Closed-walk bounds for the Γ-matrix Kitaev model on the stacked honeycomb lattice, K = (3, 1)

Spins 3/2, each with five anticommuting Hermitian matrices Γ that square to 1, sit on the infinite stacked honeycomb lattice (identical layers directly above each other). Its 3D cell has two sites (A1, A2), and A2(−1,0,0) is A2 shifted by (−1,0,0) cells. Each cell's five bonds form two symmetry classes:
class 1, K₁ = 3: A1–A2, A1–A2(−1,0,0), A1–A2(0,−1,0) (in a layer, making sheets)
class 2, K₂ = 1: A1–A1(0,0,1), A2–A2(0,0,1) (between layers, making chains)
A site uses a different Γ for each of its bonds in H = Σ K ΓᵢΓⱼ. Bound the ground-state energy per site, e, without assuming a flux sector.

Bounds are rounded outwards (lower ones down, upper ones up), and any percentage after “over” down. Gaps come from the printed bounds.

Kitaev's mapping turns H into free Majorana fermions with conserved bond signs uᵢⱼ = −uⱼᵢ = ±1. For the best signs, e = −⟨|ε|⟩/2, averaged over the eigenvalues ε of Mᵢⱼ = iKuᵢⱼ. Row sums show |ε| ≤ 11. The moments μₙ = ⟨εⁿ⟩ count closed walks, and odd loops cancel against their reverses. Let w₁, w₂, w₃, w₄ be the mean product of iu around these loops, from −1 (π flux) to 1:
w₁: A1–A2–A2(0,0,1)–A1(0,0,1), three squares a cell
w₂: A1–A2–A1(1,0,0)–A2(1,−1,0)–A1(1,−1,0)–A2(0,−1,0), one hexagon a cell
w₃: A1–A2–A2(0,0,1)–A1(0,0,1)–A2(−1,0,1)–A2(−1,0,0), six hexagons a cell
w₄: A1–A2–A2(0,0,1)–A2(0,0,2)–A1(0,0,2)–A1(0,0,1), three hexagons a cell
With ΣK² = 29 at A1,
  μ₂ = 29
  μ₄ = 1437 + 108w₁
  μ₆ = 83693 + 15552w₁ + 4374w₂ + 2916w₃ + 162w₄
  μ₈ = 5291017 + 1676160w₁ + 699840w₂ + 532656w₃ + 34776w₄ + 280152v
where −1 ≤ v ≤ 1 averages the 87 further loops a cell that 8 steps can trace.

Cauchy–Schwarz gives e ≥ −√μ₂/2 ≥ −2.6926. An even polynomial that touches t = |ε| from above at 4 and 8 uses more:
  180224 + 19200t² − 192t⁴ + t⁶ − 110592t = (t − 4)²(t − 8)²(176 + 24t + t²) ≥ 0.
Averaging gives 110592⟨|ε|⟩ ≤ 544813 − 5184w₁ + 4374w₂ + 2916w₃ + 162w₄, which is at most 557449, at w₁ = −1, w₂ = 1, w₃ = 1 and w₄ = 1. So e ≥ −557449/221184 > −2.5203.

For a trial sector, take u = 1 along each bond as listed, but −1 on A1–A2(0,−1,0) and A1–A1(0,0,1), repeated in every cell. Then w₁ = −1, w₂ = 1, w₃ = 1 and w₄ = 1, and this sector has μ₄ = 1329 and μ₆ = 75593. Hölder's inequality gives e ≤ −√(μ₂³/μ₄)/2 ≤ −2.1419, and polynomials under |ε| of degree 8 and 32 give −2.3898 and −2.4871. An uncertified band sum is −2.4888.

Any even polynomial above |ε| on [0, 11] bounds e from below once every loop is given its worst flux. A linear program picks one of each degree, and Sturm's theorem checks it. The last two columns describe the uncertified optimum, and like the gap they use the loop relations.
degree | loop types | e ≥ | with loop relations | relative gap to −2.4871 | touches at t | w₁, w₂, w₃, w₄
2 | 0 | −2.6926 | −2.6926 | 8.3% | 5.4 | –
4 | 1 | −2.6011 | −2.6011 | 4.6% | 4.9, 11.0 | −1
6 | 4 | −2.5193 | −2.5193 | 1.3% | 3.8, 7.9 | −1, 1, 1, 1
8 | 13 | −2.5184 | −2.5108 | 0.95% | 3.6, 7.6, 11.0 | −1, 1, 1, 1
10 | 66 | −2.5184 | −2.4980 | 0.44% | 3.1, 6.1, 8.5 | −1, 1, 1, 1
The 1989 loop relations at degree 10 are among the linear inequalities that follow when two loops' signs fix that of a third.

The best lower bound is the table's entry for degree 10 with loop relations, from a separate polynomial that isn't printed. So −2.4980 ≤ e ≤ −2.4871. At degree 10 with the loop relations, w₁ ≥ −0.66 would force e ≥ −2.4866, so over 83% of those squares have π flux; and w₂ ≤ 0.63 would force e ≥ −2.4868, so over 81% of those hexagons have zero flux; and w₃ ≤ 0.62 would force e ≥ −2.4869, so over 81% of those hexagons have zero flux. Only w₁, w₂ and w₃ were tested in this way.